Casimir bounds for Fe₅Cr₄ as a polyhedron of 10 triangles and 2 quadrilaterals

Sites 1, 2, 3, 4, 7 are Fe³⁺ (s = 5/2); sites 5, 6, 8, 9 are Cr³⁺ (s = 3/2). H = Σ J Sᵢ·Sⱼ over 19 bonds (model values, cm⁻¹):
J = 40 on 1–7, 2–4, 2–7, 3–4
J = 12 on 2–6, 4–6, 6–7
J = 10 on 1–2, 1–9, 2–3, 3–9, 4–5, 4–9, 7–8, 7–9
J = 4 on 5–6, 5–9, 6–8, 8–9
Bound E₀, the lowest of its 1,990,656 energies, by splitting H into solvable pieces.

Bounds, including those in the coupled state's steps, are rounded outwards (lower ones down, upper ones up). Gaps, the slack and its shares come from the printed numbers.

If H is a sum of pieces, E₀ is at least the sum of their lowest eigenvalues. S(A) sums the spins on the sites A, so S(A)² = Σ s(s+1) + 2Σ Sᵢ·Sⱼ. Two such spins of sizes a and b, coupled to c (written a ⊗ b → c), have S(A)·S(B) = [c(c+1) − a(a+1) − b(b+1)]/2. Images are under (1 3)(4 7)(5 8).

Minimizing each bond, E₀ ≥ −2×10×(5/2)×(5/2 + 1) − 4×40×(5/2)×(5/2 + 1) − 6×10×(3/2)×(5/2 + 1) − 3×12×(3/2)×(5/2 + 1) − 4×4×(3/2)×(3/2 + 1) = −2139. That would need S₂·S(1,3,4,6,7) = −4×8.75 − 5.25 = −40.25, below its minimum −31.25.

A star is a site with some of its neighbours. A linear program shares the couplings among stars:
  2 S₂·S(1,3,4,6,7) ≥ −2×(5/2)×(23/2 + 1) = −62.5
  2 S₂·S(1,4,6,7) ≥ −2×(5/2)×(9 + 1) = −50; likewise S₂·S(3,4,6,7)
  10 S₄·S(2,3,5,9) ≥ −10×(5/2)×(8 + 1) = −225; likewise S₇·S(1,2,8,9)
  S₆·S(2,4,5,8) ≥ −(3/2)×(8 + 1) = −13.5; likewise S₆·S(2,5,7,8)
  4 S₉·S(1,3,5,8) ≥ −4×(3/2)×(8 + 1) = −54
  6 S₁·S(2,7,9) ≥ −6×(5/2)×(13/2 + 1) = −112.5; likewise S₃·S(2,4,9)
  9 S₄·S(2,3,6) ≥ −9×(5/2)×(13/2 + 1) = −168.75; likewise S₇·S(1,2,6)
  2 S₆·S(2,4,5) ≥ −2×(3/2)×(13/2 + 1) = −22.5; likewise S₆·S(2,7,8)
  15 S₄·S(2,3) ≥ −15×(5/2)×(5 + 1) = −225; likewise S₇·S(1,2)
Pairs in several pieces get their full J: 6 + 2×2 = 10 on 1–2; 15 + 10 + 9 + 6 = 40 on 1–7; 6 + 4 = 10 on 1–9; 15 + 10 + 9 + 3×2 = 40 on 2–4; 5×2 + 2×1 = 12 on 2–6; 9 + 2 + 1 = 12 on 4–6; 2 + 2×1 = 4 on 5–6 (and pairs equivalent by symmetry). So E₀ ≥ −62.5 − 2×50 − 2×225 − 2×13.5 − 54 − 2×112.5 − 2×168.75 − 2×22.5 − 2×225 = −1751. No weights do better: ⟨Sᵢ·Sⱼ⟩ = −6.25 on 1–2, 2–3; −8.25 on 1–7, 3–4; −4.25 on 1–9, 3–9; −6.75 on 2–4, 2–7; −5.25 on 2–6; −3.75 on 4–5, 4–6, 4–9, 6–7, 7–8, 7–9; −2.25 on 5–6, 6–8; −2.5 on 5–9, 8–9 obeys all such inequalities at this energy. But it makes S(1,2,7)² = 26.25 + 2×(−6.25 − 8.25 − 6.75) = −16.25, below its minimum 0.75.

Adding triangles:
  2 S₄·S(2,3,5,6) ≥ −2×(5/2)×(8 + 1) = −45; likewise S₇·S(1,2,6,8)
  4 S₄·S(2,3,5) ≥ −4×(5/2)×(13/2 + 1) = −75; likewise S₇·S(1,2,8)
  5 S(1,2,7)² ≥ 5×(1/2)×(3/2) = 3.75; likewise S(2,3,4)²
  5 S(1,7,9)² ≥ 5×(1/2)×(3/2) = 3.75; likewise S(3,4,9)²
  4 S₂·S(4,7) ≥ −4×(5/2)×(5 + 1) = −60
  3 S(2,4,6)² ≥ 3×(1/2)×(3/2) = 2.25; likewise S(2,6,7)²
  14 S₄·S(2,3) ≥ −14×(5/2)×(5 + 1) = −210; likewise S₇·S(1,2)
  2 S(4,5,6)² ≥ 2×(1/2)×(3/2) = 1.5; likewise S(6,7,8)²
  4 S₉·S(5,8) ≥ −4×(3/2)×(3 + 1) = −24
Pairs in several pieces get their full J: 14 + 2×10 + 4 + 2 = 40 on 1–7; 14 + 10 + 6 + 2×4 + 2 = 40 on 2–4; 2×6 = 12 on 2–6; 2×4 + 2 = 10 on 4–5; 6 + 4 + 2 = 12 on 4–6 (and pairs equivalent by symmetry). Subtract the squares' s(s+1) terms, 66×8.75 + 24×3.75 = 667.5. So E₀ ≥ −2×45 − 2×75 + 2×3.75 + 2×3.75 − 60 + 2×2.25 − 2×210 + 2×1.5 − 24 − 667.5 = −1389. Bicliques such as S(2,9)·S(1,3,4,7) gain nothing.

S(A)², S(B)² and S(A)·S(B) commute, so mixed pieces are solvable too, bonded or not:
  (468/85) S₄·S(2,3,5,6,9) + (18/17) S(2,3,5,6,9)² is least at 5/2 ⊗ 13/2 → 4: (468/85)×(−75/4) + (18/17)×(195/4) = −1755/34 [2 images]
  −(72/17) S(2,6)·S(1,3,9) + (30/17) S(2,6)² + (30/17) S(1,3,9)² is least at 4 ⊗ 9/2 → 17/2: −(72/17)×18 + (30/17)×20 + (30/17)×(99/4) = 93/34
  (100/17) S₄·S(2,3,5,6) + (16/17) S(2,3,5,6)² is least at 5/2 ⊗ 7 → 9/2: (100/17)×(−20) + (16/17)×56 = −1104/17 [2 images]
  (382/85) S₄·S(2,3,5,9) + (16/17) S(2,3,5,9)² is least at 5/2 ⊗ 5 → 5/2: (382/85)×(−15) + (16/17)×30 = −666/17 [2 images]
  −(64/17) S₂·S(1,3,9) + (21/17) S(1,3,9)² is least at 5/2 ⊗ 7/2 → 6: −(64/17)×(35/4) + (21/17)×(63/4) = −917/68
  (52/85) S₄·S(2,3,6) + (2/17) S(2,3,6)² is least at 5/2 ⊗ 13/2 → 4: (52/85)×(−75/4) + (2/17)×(195/4) = −195/34 [2 images]
  −(100/17) S₅·S(2,3,4) + (30/17) S(2,3,4)² is least at 3/2 ⊗ 5/2 → 4: −(100/17)×(15/4) + (30/17)×(35/4) = −225/34 [2 images]
  (1698/85) S₄·S(2,3) + (71/17) S(2,3)² is least at 5/2 ⊗ 5 → 5/2: (1698/85)×(−15) + (71/17)×30 = −2964/17 [2 images]
  −6 S₁·S₃ ≥ −6×(5/2)×(5/2) = −75/2
Pairs in several pieces get their full J: 142/17 + 60/17 + 36/17 + 2×32/17 + 4/17 − 64/17 − 72/17 = 10 on 1–2; 60/17 + 42/17 − 6 = 0 on 1–3; 36/17 + 32/17 + 4/17 − 72/17 = 0 on 1–6; 1698/85 + 100/17 + 468/85 + 382/85 + 60/17 + 52/85 = 40 on 1–7, 2–4; 36/17 + 2×32/17 − 100/17 = 0 on 1–8, 2–5; 60/17 + 42/17 + 36/17 + 32/17 = 10 on 1–9; 60/17 + 2×36/17 + 2×32/17 + 2×4/17 = 12 on 2–6; 2×36/17 + 2×32/17 − 64/17 − 72/17 = 0 on 2–9; 100/17 + 468/85 + 382/85 − 100/17 = 10 on 4–5; 100/17 + 468/85 + 52/85 = 12 on 4–6; 468/85 + 382/85 = 10 on 4–9; 36/17 + 32/17 = 4 on 5–6, 5–9; 2×36/17 − 72/17 = 0 on 6–9 (and pairs equivalent by symmetry). Subtract the squares' s(s+1) terms, (804/17)×(35/4) + (321/17)×(15/4) = 32955/68. So E₀ ≥ −2×1755/34 + 93/34 − 2×1104/17 − 2×666/17 − 917/68 − 2×195/34 − 2×225/34 − 2×2964/17 − 75/2 − 32955/68 = −20702/17.

Any state's mean energy bounds E₀ from above. A collinear state with 4, 7, 9 down frustrates 1–2, 2–3, 2–6, 4–9, 5–6, 6–8, 7–9 and gives −4×250 − 2×45 − 4×37.5 − 2×9 + 2×9 + 2×37.5 + 45 + 2×62.5 = −995. In a coupled state Sᵢ acts as gᵢS(A) (projection theorem), with g = 1 at first. Joining A to B adds the energy K times the product S(A)·S(B), where K = Σ J gᵢgⱼ over the bonds between them:
  Align S(1,2,6) to 13/2: g = 3/13 for s = 3/2 and 5/13 for s = 5/2, inner bonds 10×6.25 + 12×3.75 = 107.5.
  Align S(5,8) to 3: g = 1/2.
  S(1,2,6) with S₇, 13/2 ⊗ 5/2 → 4: product (20 − 48.75 − 8.75)/2 = −18.75, K = 2×40×(5/13) + 12×(3/13) = 436/13, energy −8175/13; g scales by (48.75 − 18.75)/20 = 3/2 and −1/2.
  S(1,2,6,7) with S₃, 4 ⊗ 5/2 → 13/2: product (48.75 − 20 − 8.75)/2 = 10, K = 10×(15/26) = 75/13, energy 750/13; g scales by (20 + 10)/48.75 = 8/13 and 5/13.
  S(1,2,3,6,7) with S₄, 13/2 ⊗ 5/2 → 4: product (20 − 48.75 − 8.75)/2 = −18.75, K = 40×(60/169) + 40×(5/13) + 12×(36/169) = 5432/169, energy < −602.6; g scales by (48.75 − 18.75)/20 = 3/2 and −1/2.
  S(1,2,3,4,6,7) with S(5,8), 4 ⊗ 3 → 7: product (56 − 20 − 12)/2 = 12, K = 10×(−1/2)×(1/2) + 2×4×(54/169)×(1/2) + 10×(−6/13)×(1/2) = −1193/338, energy −7158/169; g scales by (20 + 12)/56 = 4/7 and 3/7.
  S(1…8) with S₉, 7 ⊗ 3/2 → 11/2: product (35.75 − 56 − 3.75)/2 = −12, K = 10×(360/1183) + 10×(30/91) + 10×(−2/7) + 2×4×(3/14) + 10×(−24/91) = 3028/1183, energy < −30.7.
So E₀ ≤ 107.5 − 8175/13 + 750/13 − 602.6 − 7158/169 − 30.7 < −1139.3, with S = 11/2.

method | certified E₀ | relative gap to −1177.0
19 bonds | ≥ −2139.0 | 82%
+ 177 stars | ≥ −1751.0 | 49%
+ 10 triangles | ≥ −1389.0 | 18%
+ 30 bicliques | ≥ −1389.0 | 18%
15 pieces as above | ≥ −1217.8 | 3.5%
best mixed pieces found (0.7 s) | ≥ −1213.0 | 3.1%
SDP, ⟨O†O⟩ ≥ 0 for O linear in the spins (21 moments, <0.1 s) | ≥ −1408.4 | 20%
SDP, O quadratic (372 moments, 0.3 s) | ≥ −1180.8 | 0.32%
collinear | ≤ −995.0 | 15%
coupled | ≤ −1139.3 | 3.2%
matrix-product state (80 multiplets kept, S = 11/2, 2 s) | ≤ −1177.0 | 0

Uncertified ⟨Sᵢ·Sⱼ⟩, averaged over images, in the matrix-product state (coupled state in brackets): 5.69 (6.01) on 1–2, −7.33 (−7.21) on 1–7, −3.95 (−3.80) on 1–9, −7.14 (−6.93) on 2–4, 3.40 (3.75) on 2–6, −3.39 (−2.88) on 4–5, −3.53 (−4.16) on 4–6, 3.08 (3.30) on 4–9, 2.13 (1.92) on 5–6, −2.60 (−2.57) on 5–9. The last split's slack, −1177 + 1217.8 = 40.8, divides among its pieces by how far their means in that state (from unrounded correlations) exceed their minima:
piece | mean | minimum | share with images
(1698/85) S₄·S(2,3) + (71/17) S(2,3)² | −168.5 | −2964/17 | 29%
(468/85) S₄·S(2,3,5,6,9) + (18/17) S(2,3,5,6,9)² | −48.8 | −1755/34 | 14%
(100/17) S₄·S(2,3,5,6) + (16/17) S(2,3,5,6)² | −62.2 | −1104/17 | 13%
−(100/17) S₅·S(2,3,4) + (30/17) S(2,3,4)² | −4.0 | −225/34 | 13%
−6 S₁·S₃ | −33.1 | −37.5 | 11%
(382/85) S₄·S(2,3,5,9) + (16/17) S(2,3,5,9)² | −37.2 | −666/17 | 10%
−(72/17) S(2,6)·S(1,3,9) + (30/17) S(2,6)² + (30/17) S(1,3,9)² | 5.1 | 93/34 | 6%
−(64/17) S₂·S(1,3,9) + (21/17) S(1,3,9)² | −12.1 | −917/68 | 3%
(52/85) S₄·S(2,3,6) + (2/17) S(2,3,6)² | −5.56 | −195/34 | 1%